Frustrating spins 5/2 on a 2×3 grid

All 6 sites have spin s = 5/2. H = Σ J Sᵢ·Sⱼ over 7 bonds:
J = 2 on 1–2, 2–3, 4–5, 5–6
J = −1 on 1–4
J = x on 2–5, 3–6
As x rises from 0, bound the first point x* at which the ground state's total spin changes.

Bounds are rounded outwards (lower ones down, upper ones up), and the intercepts and slopes of the states' lines are rounded up. Percentages come from the printed bounds.

Write H = A + xB. For x ≤ 0, Lieb–Mattis applies to the sublattices {1,3,4,6} and {2,5}, of spins 4×5/2 = 10 and 2×5/2 = 5, so S = 5. Let E be the lowest energy with S = 5, and F that of the other 15 sectors. Certified diagonalization (0.5 s) gives, at x = 0:
S | multiplets | energy ≥ | slope ⟨B⟩ ≤
1 | 315 | −56.155 | −8.347
2 | 475 | −58.467 | −5.992
3 | 575 | −60.826 | −2.411
4 | 609 | −63.086 | 2.715
5 | 581 | −65.220 | 9.493
6 | 505 | −58.552 | 10.314
7 | 405 | −51.189 | 9.360
8 | 300 | −42.652 | 10.371
The 8 sectors left out have energy ≥ −54.426.

Split B into solvable pieces:
  S₂·S₅ ≥ −(5/2)×(5/2 + 1) = −8.75
  S₃·S₆ ≥ −(5/2)×(5/2 + 1) = −8.75
So B ≥ −8.75 − 8.75 = −17.5. By Weyl, F ≥ −63.086 − 17.5x while E's state at x = 0 gives E ≤ −65.219 + 9.493x, so x* ≥ 2.133/26.993 ≥ 0.0790.

E and F are concave, so they lie above their chords and below their states' lines ⟨A⟩ + x⟨B⟩. The spin holds while one of E's lines is under F's chords, and has changed once one of F's lines is under E's chords. A coarse scan first finds the spin changed at x = 0.5, so start there.
x = 0.5: E ≥ −61.925 with line −62.743 + 1.639x, and F ≥ −63.215 (S = 3) with line −59.602 − 7.224x.
  −65.219 + 9.493x minus F's chord is −2.133 at 0 and 2.7425 at 0.5, so x* ≥ 0.5×2.133/4.8755 ≥ 0.21.
  −59.602 − 7.224x minus E's chord is 5.618 at 0 and −1.289 at 0.5, so x* ≤ 0.5×5.618/6.907 ≤ 0.41.
x = 0.3: E ≥ −62.762 with line −64.662 + 6.336x, and F ≥ −62.74 (S = 4) with line −62.527 − 0.706x.
  [0, 0.3] is safe: at worst, at 0.3, −62.761 < −62.740.
  −64.662 + 6.336x minus F's chord is −0.0212 at 0.3 and 1.721 at 0.5, so x* ≥ 0.3 + 0.2×0.0212/1.7422 ≥ 0.3024.
  −62.527 − 0.706x minus E's chord is 0.0232 at 0.3 and −0.955 at 0.5, so x* ≤ 0.3 + 0.2×0.0232/0.9782 ≤ 0.3048.
x = 0.306: E ≥ −62.7237 with line −64.6303 + 6.2312x, and F ≥ −62.7443 (S = 4) with line −62.5015 − 0.7932x.
  −64.6303 + 6.2312x minus F's chord is −0.02094 at 0.3 and 0.0207472 at 0.306, so x* ≥ 0.3 + 0.006×0.02094/0.0416872 ≥ 0.3030.
  −62.5015 − 0.7932x minus E's chord is 0.02254 at 0.3 and −0.0205192 at 0.306, so x* ≤ 0.3 + 0.006×0.02254/0.0430592 ≤ 0.3032.

So 0.3030 ≤ x* ≤ 0.3032. The width is 0.066% of the lower end, and Weyl's bound reached 26% of that end. To first order in x, S = 4 would cross at (−63.086 + 65.22)/(9.493 − 2.715) ≈ 0.315. Classical spins start to cant near 0.219. Further diagonalization finds a ground state with S = 4 at x = 0.304; S = 3 at x = 0.5 and 1; S = 2 at x = 1.5, 2 and 3; S = 3 at x = 5 and 10.